A lower bound from overlapping impurity models for a C₁₄H₁₂ anion with two hexagons in the Hubbard model

The neutral parent is C₁₄H₁₂, with the SMILES C=CC1=CC2=C(C=C1)C(=C)C(=C)C=C2. Its 14 carbons, numbered in that order, have one π orbital each, and the 15 bonds are 1–2–…–8, 9–10, 11–12, 13–14, 3–8, 5–14, 6–9, 9–11 and 11–13. The Hamiltonian is H = −t Σ hᵢⱼ + U Σ nᵢ↑nᵢ↓, where hᵢⱼ = Σσ (c†ᵢσ cⱼσ + h.c.) hops along a bond. Here t = 1 and U = 2, so energies are in units of t.

We bound E₀, the lowest energy of this finite lattice model with 15 π electrons, by writing H as small impurity models plus free electrons.

Bounds are rounded outwards (lower ones down, upper ones up). Gaps and their percentages come from the printed numbers.

The Hückel levels are ±2.410, ±1.945, ±1.414 (twice), ±0.922, ±0.657 and ±0.352, so 15 free electrons leave an open shell, with one in the orbital at 0.352. The best determinant found gives −9.956 and a matrix-product state of bond dimension 320 gives E₀ ≤ −10.860. The difference, 0.904, serves as the correlation energy.

Let P be the spin-summed density matrix of free electrons at a temperature τ. For τ = 0.5, the best of seven tried for single atoms, the chemical potential is 0.20 and the occupations, each rounded from its full value, are 1.99, 1.97, 1.92 (×2), 1.81, 1.69, 1.50, 0.84, 0.57, 0.38, 0.16 (×2), 0.06 and 0.02. In P, atom i is tied to just one other orbital, its bath fᵢ ∝ Σ Pᵢⱼcⱼ over j ≠ i. Since 2n↑n↓ = (n − 1)² + (n − 1), we take from H, for each atom, the two-orbital piece (nᵢ − 1)² − vΣσ(c†ᵢσfᵢσ + h.c.) + a(nᵢ − 1) + b(Σσ f†ᵢσfᵢσ − 1), with fᵢ normalized. What remains has no interaction, and the lowest energies of all the parts add up to a lower bound, although the fᵢ overlap. A piece's lowest energy is taken over all electron numbers. Below, fᵢ is row i of 100P, rounded and without its smallest entries; v, a and b are tuned; and the slack is the piece's mean in the trial state less its bound.

atom | fᵢ ∝ | v | a | b | energy ≥ | slack
1 | 66c₂ − 10c₄ − 10c₈ − 4c₃ + 3c₆ | 0.33 | −0.5 | −0.21 | −0.3409 | 0.049
2 | 66c₁ + 47c₃ − 6c₇ − 5c₅ − 3c₄ − 3c₈ | 0.55 | −0.43 | −0.3 | −0.7113 | 0.057
3 | 52c₄ + 50c₈ + 47c₂ − 13c₆ − 6c₁₄ − 4c₁ + 3c₁₀ + 3c₁₁ | 0.5 | −0.54 | −0.39 | −0.6219 | 0.074
4 | 52c₃ + 52c₅ − 15c₇ − 10c₁ − 8c₁₃ − 4c₁₄ − 3c₂ − 3c₉ + 3c₁₂ | 0.42 | −0.4 | −0.17 | −0.4864 | 0.079
5 | 52c₄ + 50c₁₄ + 46c₆ − 14c₈ − 11c₁₁ − 6c₁₀ − 5c₂ − 3c₁₃ | 0.55 | −0.47 | −0.37 | −0.7101 | 0.067
6 | 52c₇ + 46c₅ + 45c₉ − 13c₃ − 12c₁₃ − 5c₁₂ − 4c₁₀ + 3c₁ − 3c₈ | 0.47 | −0.51 | −0.36 | −0.5687 | 0.085
7 | 59c₈ + 52c₆ − 15c₄ − 9c₁₀ − 6c₂ − 4c₁₁ − 4c₁₄ − 3c₉ | 0.54 | −0.47 | −0.29 | −0.6957 | 0.052
8 | 59c₇ + 50c₃ − 14c₅ − 10c₁ − 6c₉ + 4c₁₃ − 3c₂ − 3c₆ | 0.41 | −0.51 | −0.29 | −0.4685 | 0.068
9 | 59c₁₀ + 45c₆ + 43c₁₁ − 12c₁₄ − 6c₈ − 3c₄ − 3c₇ − 3c₁₂ | 0.58 | −0.49 | −0.33 | −0.7676 | 0.067
10 | 59c₉ − 10c₁₂ − 9c₇ − 6c₅ − 6c₁₃ − 4c₆ + 3c₃ − 3c₁₁ | 0.28 | −0.57 | −0.16 | −0.2745 | 0.075
11 | 58c₁₂ + 49c₁₃ + 43c₉ − 11c₅ − 4c₇ + 3c₃ − 3c₁₀ − 3c₁₄ | 0.63 | −0.49 | −0.34 | −0.8595 | 0.065
12 | 58c₁₁ − 10c₁₀ − 9c₁₄ − 5c₆ − 5c₁₃ + 3c₄ − 3c₉ | 0.27 | −0.58 | −0.15 | −0.2616 | 0.085
13 | 59c₁₄ + 49c₁₁ − 12c₆ − 8c₄ − 6c₁₀ − 5c₁₂ + 4c₈ − 3c₅ | 0.41 | −0.49 | −0.29 | −0.4671 | 0.084
14 | 59c₁₃ + 50c₅ − 12c₉ − 9c₁₂ − 6c₃ − 4c₄ − 4c₇ − 3c₁₁ | 0.44 | −0.55 | −0.32 | −0.5211 | 0.070

The 14 pieces add up to at least −7.7549. H's one-body matrix less theirs has eigenvalues e = −0.400, 0.051, 0.389, 0.488, 0.639, 0.646, 0.651, 0.654, 0.669, 0.854, 1.205, 1.252, 1.711 and 2.161, and the remainder is Σ e(n − 1) over those orbitals, plus (U/2)(15 − 14) = 1. With 15 electrons Σ e(n − 1) is at least −5.388, so E₀ ≥ 1 − 5.388 − 7.7549 = −12.1429. The 14 pieces' slacks add up to 0.977, which is 76% of the 1.2829 between this and the upper bound.

With P unrounded, τ sets how far the baths reach. A piece can also be a bond with its baths (orthogonalized to it and each other), any one-body terms and tuned shares of U. Each bound is found and verified in about 0.3 s for atoms and 1.4 s for bonds, and gaps are shares of the correlation energy.

τ | neighbours' share of Σ Pᵢⱼ², i ≠ j | E₀ ≥ from 14 atoms | gap | E₀ ≥ from 15 bonds | gap
0.1 | 88% | −12.388 | 169% | −11.502 | 71%
0.2 | 89% | −12.339 | 164% | −11.437 | 64%
0.3 | 92% | −12.237 | 152% | −11.409 | 61%
0.5 | 95% | −12.141 | 142% | −11.404 | 60%
0.7 | 98% | −12.187 | 147% | −11.416 | 62%
1 | 99% | −12.319 | 161% | −11.455 | 66%
2 | 99.9% | −12.547 | 187% | −11.559 | 77%

Without baths, the bounds and gaps are −15.879 (555%) for atoms, −14.153 (364%) for bonds, −12.798 (214%) for triples and −11.892 (114%) for connected sets of four. At best, −11.404 ≤ E₀ ≤ −10.860. At other U, the best of those temperatures give:

U | best determinant | E₀ ≤ | τ | E₀ ≥ from atoms | gap | τ | E₀ ≥ from bonds | gap
0.5 | −15.881 | −15.940 | 0.2 | −16.201 | 442% | 0.1 | −16.028 | 149%
1 | −13.892 | −14.126 | 0.3 | −14.702 | 246% | 0.2 | −14.343 | 93%
4 | −3.749 | −5.642 | 1 | −8.007 | 125% | 1 | −6.636 | 53%
8 | 3.273 | 1.457 | 2 | −1.805 | 180% | 2 | −0.103 | 86%